Temple and Schur bounds for Ni₄ as a centred triangle

All 4 sites are Ni²⁺ (s = 1). H = Σ J Sᵢ·Sⱼ over 6 bonds (model values, cm⁻¹):
J = 12 on 1–2, 1–4
J = 11 on 1–3
J = 4 on 2–3, 2–4, 3–4
Bound E(S), the lowest energy of total spin S, and find the ground state's spin.

Bounds are rounded outwards (lower ones down, upper ones up), and the squared elements w and the terms of Schur's sum are rounded up. Errors and differences come from the printed numbers.

With S(…) summing spins, H is H₀ = 4 S₂·S₄ + 4 S(2,4)·S₃ + 12 S₁·S(2,3,4) plus V = −S₁·S₃. If S(2,4) and S(2,3,4) have spins a and b, H₀ has Kambe's levels ε = −4 b(b+1) + 6 S(S+1) − 24. Also −S₁·S₃ ≥ −1×1 = −1.

By Weyl, a sector's nth level is at least its nth ε − 1; ρ is this bound for n = 2. Its first Kambe state has ⟨H⟩ = η ≥ E, where each bond of V adds J × projection factors × the dot product of the groups it joins. V's squared elements w to other states follow from 6j symbols, and only nonzero ones are listed. Temple gives E ≥ η − Σw/(ρ − η) if η < ρ. The Schur complement gives E ≥ L if L < ρ and Σ w/(ε − 1 − L) ≤ η − L.

S = 2, 6 multiplets: (a, b) = (2, 3) at ε = −36, (1, 2) at −12, (2, 2) at −12, (0, 1) at 4, …
  η = −36 − 1×(1/3)×(−4) = −104/3, between −34.66667 and −34.66666, and ρ = −13.
  To (2, 2) at −12: w < 0.6223
  Temple: E ≥ −34.66667 − 0.6223/21.66666 ≥ −34.6954.
  Schur: L = −34.6954 works, as 0.6223/21.6954 ≤ 0.02869 ≤ 0.02873.

S = 1, 6 multiplets: (a, b) = (1, 2) at ε = −36, (2, 2) at −36, (0, 1) at −20, (1, 1) at −20, …
  η = −36 − 1×(1/2)×(−3) = −34.5. The lowest ε is degenerate, so Weyl's E ≥ −37 stands.

Diagonalization certifies −34.693926 ≤ E(2) ≤ −34.693925. Errors from that upper end, relative to η − E ≈ −34.66666 + 34.693925 = 0.027265, with Schur and Ritz keeping the lowest Kambe states exactly:
  Weyl: ≥ −37 (8458%)
  Temple: ≥ −34.6954 (5.4%)
  1 state: ≥ −34.6954 (5.4%), ≤ −34.66666 (100%)
  3 states: ≥ −34.693928 (0.011%), ≤ −34.693884 (0.15%)

For other spins Weyl gives E(0) ≥ −33 from (0, 1), E(3) ≥ −1 from (2, 3), E(4) ≥ 47 from (2, 3). That leaves S = 1 and 2 open. With every sector diagonalized, E(1) ≤ −35.54983 and any other spin has E ≥ −34.693926, so 1 is lowest, by at least 0.855904 cm⁻¹.